The Ising ferromagnet in a field on a three-dimensional net with coordination 3, 5 and 6, from its Lee–Yang zeros

The infinite net has sites A, B and C in each cell (r₁,r₂,r₃). The bonds are A–B, A–B(0,1,0), A–C, A–C(0,1,0), A–C(0,0,−1), B–C(1,0,0), C–C(1,0,0) and their translates, where a bare letter means cell 0. Relative to all spins up, each bond of unlike spins has weight u = e^(−2βJ) = 2/3, and each down spin z = e^(−2βh) = 2/3. Bound p = lim (ln Z)/N per site.

Bounds are rounded outwards (lower ones down, upper ones up), and the table's gaps come from the printed numbers.

By Lee and Yang all zeros lie at z = e^(iθ), so p is the mean of g(x) = ½ ln(1/9 + (2/3)x) over x = 2 − 2cos θ in [0, 4], and g's derivatives alternate in sign. The cluster expansion p = Σ bₖzᵏ gives cₖ = ⟨cos kθ⟩ = −k bₖ, and then ⟨x⟩ = 2 − 2c₁, ⟨x²⟩ = 6 − 8c₁ + 2c₂, and so on.

A cell has one site of coordination 3, one site of coordination 5 and one site of coordination 6, seven bonds, no triangles and three four-rings. Expanding the density of down spins on Weitz's tree of self-avoiding walks gives, per cell of three sites:
3b₁ = u³ + u⁵ + u⁶, so c₁ = −376/2187
3b₂ = (3/2)u⁶ + u⁷ − 2u⁸ + 2u⁹ + (1/2)u¹⁰ − 3u¹¹ − (3/2)u¹², so c₂ ≈ −0.08442
3b₃ = u⁷ − (8/3)u⁹ + 10u¹⁰ + u¹¹ − 18u¹² + 7u¹³ + 3u¹⁴ − (53/3)u¹⁵ + 2u¹⁶ + 12u¹⁷ + (10/3)u¹⁸, so c₃ ≈ −0.05878
3b₄ = 12u¹¹ − (9/4)u¹² − 21u¹³ + (89/2)u¹⁴ − 33u¹⁵ − 107u¹⁶ + 88u¹⁷ + 50u¹⁸ − 94u¹⁹ + (229/4)u²⁰ + 97u²¹ − (69/2)u²² − 49u²³ − (35/4)u²⁴, so c₄ ≈ −0.04743
3b₅ = u¹¹ + 6u¹² − 3u¹³ + 18u¹⁴ + (406/5)u¹⁵ − 187u¹⁶ − 140u¹⁷ + 438u¹⁸ − 370u¹⁹ − 540u²⁰ + 1117u²¹ + 263u²² − 990u²³ + 443u²⁴ + (2606/5)u²⁵ − 744u²⁶ − 418u²⁷ + 278u²⁸ + 201u²⁹ + (126/5)u³⁰, so c₅ ≈ −0.04261
The next cₖ are about −0.0335, −0.0273, −0.0227, −0.0182.

For k = 0, 1, …, the moments mₖ = ⟨xᵏ⟩ begin 1, 5126/2187, 3829862/531441, then about 24.2623, 85.3738, 308.375. The means of (4 − x)xᵏ begin 3622/2187, 1152610/531441, then about 4.56396, 11.6753, 33.1202. These means, and the rules and series below, use the unrounded cₖ.

A Gauss, Radau or Lobatto rule replaces the spectrum by a few weighted nodes with the same moments up to order K, fixing none, one or both ends of x's range as nodes. The others are the roots of a polynomial that is orthogonal under the weight which vanishes at those ends. The rule integrates a Hermite interpolant of g, whose remainder has one sign, so rules with a node at 0 give lower bounds and the others upper bounds.
K = 1: Lobatto gives 0.4140 g(0) + 0.5860 g(4) ≈ −0.455 + 0.299, so p ≥ −0.156.
   Gauss gives g(2.344), so p ≤ 0.258.
K = 2: Radau gives 0.2377 g(0) + 0.7623 g(3.075) ≈ −0.2611 + 0.2937, so p ≥ 0.032.
   Radau gives 0.61557 g(1.3096) + 0.3844 g(4) ≈ −0.0049 + 0.1964, so p ≤ 0.192.
K = 3: Lobatto gives 0.1564 g(0) + 0.5437 g(2.104) + 0.2999 g(4) ≈ −0.172 + 0.113 + 0.153, so p ≥ 0.094.
   Gauss, from the roots of x² − 4.3033x + 2.8797, gives 0.4273 g(0.8288) + 0.5727 g(3.474) ≈ −0.0876 + 0.2539, so p ≤ 0.167.
K = 4: Radau, from the roots of x² − 5.120x + 5.391, gives 0.1107 g(0) + 0.41344 g(1.482) + 0.47582 g(3.638) ≈ −0.122 + 0.020 + 0.221, so p ≥ 0.119.
   Radau, from the roots of x² − 3.3060x + 1.5736, gives 0.31905 g(0.5765) + 0.44381 g(2.729) + 0.23714 g(4) ≈ −0.1120 + 0.1460 + 0.1211, so p ≤ 0.156.

Gaps are relative to the last row's midpoint, p ≈ 0.143.
K | p ≥ | p ≤ | gap/p
5 | 0.130 | 0.150 | 14%
6 | 0.136 | 0.147 | 7.7%
7 | 0.1397 | 0.1455 | 4.1%
8 | 0.1414 | 0.1447 | 2.3%
9 | 0.1423 | 0.1442 | 1.3%
These rules and 9 exact moments took 5 s. Up to K = 1 the lower rules don't beat the trivial p ≥ 0. The cluster expansion begins with about 0.1146 + 0.01876 + 0.005806 + 0.002342 ≈ 0.1415. Over a range of z, K = 8 gives:
z | p ≥ | p ≤
1/10 | 0.017635 | 0.017636
1/4 | 0.045981 | 0.045983
1/2 | 0.09993 | 0.10022
2/3 | 0.1414 | 0.1447
3/4 | 0.1628 | 0.1712
9/10 | 0.192 | 0.230

The magnetization is M = ⟨(5/9)/(1/9 + (2/3)x)⟩. That function's derivatives have the opposite signs, so the K = 9 rules swap sides and give 0.608 ≤ M ≤ 0.642. Using only |cₖ| ≤ 1 beyond order 9 would leave a gap of 0.0090 in p, 4.7 times the one in the row K = 9.